The ground state's angular momentum in a quantum ring in a non-uniform field

The Hamiltonian H = (−i∇ − A)² − 16r² acts on the continuum ring 1/2 < r < 1, with ∂ψ/∂r = 0 at r = 1/2 and ψ = 0 at r = 1. The field is B = 8 − 8r², in the hole too, so A_φ = 4r − 2r³. Which angular factor e^(imφ) has the lowest level E, and what is E?

Bounds are rounded outwards (lower ones down, upper ones up). Gaps come from the printed numbers.

The enclosed flux is Φ = 4r² − 2r⁴ quanta, and sector m has the potential (m − Φ)²/r² − 16r². Since 0.875 ≤ Φ ≤ 2, any m < 0 or m > 2 has a higher potential everywhere than the nearer of those two, and can't be lowest. Put r = 1/2 + ½x and call the radial function f(x). For f > 0 obeying the boundary conditions, a sector's lowest level lies within the range of Hf/f (Barta). When its numerator and denominator are expanded in x^j(1 − x)^(n − j), with n the larger degree, Hf/f is a weighted mean of the ratios of their coefficients. Numerical solutions suggest separating the sectors at 6.7.

m = 1: Hf = [−(64 + 128x + 64x²)f″ − (64 + 64x)f′ − (63 + 280x + 244x² + 200x³ + 154x⁴ + 40x⁵ − 12x⁶ − 8x⁷ − x⁸)f]/(16 + 32x + 16x²), with f′(0) = 0.
  f = (1 − x)(11 + 11x − 3x² − 3x³), f′ = −28x + 12x³,
  Hf/f = (1099 + 3395x + 2873x² − 783x³ − 2322x⁴ − 802x⁵ + 754x⁶ + 802x⁷ + 183x⁸ − 49x⁹ − 27x¹⁰ − 3x¹¹)/(176 + 528x + 480x² + 32x³ − 144x⁴ − 48x⁵).
The ratios are 1099/176 ≈ 6.24, 15484/2464 ≈ 6.28, 97268/15440 ≈ 6.30, 359184/57152 ≈ 6.28, 864912/138832 ≈ 6.23, 1423040/232352 ≈ 6.12, 1628608/273328 ≈ 5.96, 1294080/225920 ≈ 5.73, 699840/128512 ≈ 5.45, 246784/47872 ≈ 5.16, 51968/10496 ≈ 4.95, 5120/1024 ≈ 5.00, all below 6.7.

m = 0: Hf = [−(64 + 64x)f″ − 64f′ − (15 + 73x + 139x² + 125x³ + 45x⁴ − 5x⁵ − 7x⁶ − x⁷)f]/(16 + 16x).
  f = (1 − x)(8 + 8x − x² − 3x³), f′ = −18x − 6x² + 12x³,
  Hf/f = (1032 + 3520x + 1391x² − 1994x³ − 1002x⁴ + 222x⁵ + 516x⁶ + 194x⁷ − 14x⁸ − 22x⁹ − 3x¹⁰)/(128 + 256x + 112x² − 64x³ − 48x⁴).
The ratios are 1032/128 ≈ 8.06, 13840/1536 ≈ 9.01, 79511/8176 ≈ 9.72, 259694/25408 ≈ 10.22, 536388/51024 ≈ 10.51, 733816/69152 ≈ 10.61, 674416/64016 ≈ 10.54, 412064/39936 ≈ 10.32, 161088/16048 ≈ 10.04, 36864/3744 ≈ 9.85, 3840/384 ≈ 10.00, all above 6.7.

m = 2: Hf = [−(64 + 128x + 64x²)f″ − (64 + 64x)f′ + (17 − 472x − 276x² − 136x³ − 138x⁴ − 40x⁵ + 12x⁶ + 8x⁷ + x⁸)f]/(16 + 32x + 16x²).
  f = (1 − x)(5 + 5x + x² − 3x³), f′ = −8x − 12x² + 12x³,
  Hf/f = (597 + 1309x + 2421x² + 489x³ − 230x⁴ − 198x⁵ + 130x⁶ + 474x⁷ + 177x⁸ − 23x⁹ − 23x¹⁰ − 3x¹¹)/(80 + 240x + 256x² + 64x³ − 80x⁴ − 48x⁵).
The ratios are 597/80 ≈ 7.46, 7876/1120 ≈ 7.03, 48346/7056 ≈ 6.85, 179688/26368 ≈ 6.81, 444928/64848 ≈ 6.86, 765952/110048 ≈ 6.96, 932224/131312 ≈ 7.10, 801280/110016 ≈ 7.28, 477696/63328 ≈ 7.54, 189440/23808 ≈ 7.96, 45568/5248 ≈ 8.68, 5120/512 ≈ 10.00, all above 6.7.

So the ground state has m = 1. Polynomials fitted to flatten Hf/f about the numerical energies, checked exactly, for it and for m = 2, which lies about 1.10 higher:
degree | E ≥ | E ≤ | m = 2 level ≥ | ≤ | E's gap/splitting | seconds
3 | −1 | 10 | −2 | 15 | 10 | 0.008
4 | 5.65 | 6.21 | 6.6 | 8.6 | 0.51 | 0.01
6 | 6.00 | 6.12 | 7.08 | 7.23 | 0.11 | 0.02
8 | 6.05790 | 6.05866 | 7.1544 | 7.1590 | 6.9e-4 | 0.03
11 | 6.0582892 | 6.0582909 | 7.156621 | 7.156681 | 1.5e-6 | 0.03

The candidate sectors' lowest levels are about 9.810 (m = 0), 6.058 (m = 1) and 7.157 (m = 2).

The lowest sector as B is scaled:
factor | m | lower | upper
0.3 | 0 | 6.0640 | 6.0641
0.55 | 1 | 5.9700 | 5.9701
0.85 | 1 | 5.8445 | 5.8446
1 | 1 | 6.0582 | 6.0583
1.1 | 1 | 6.3029 | 6.3030
So E is lower at factor 0.55 than at 0.3, although the field is stronger.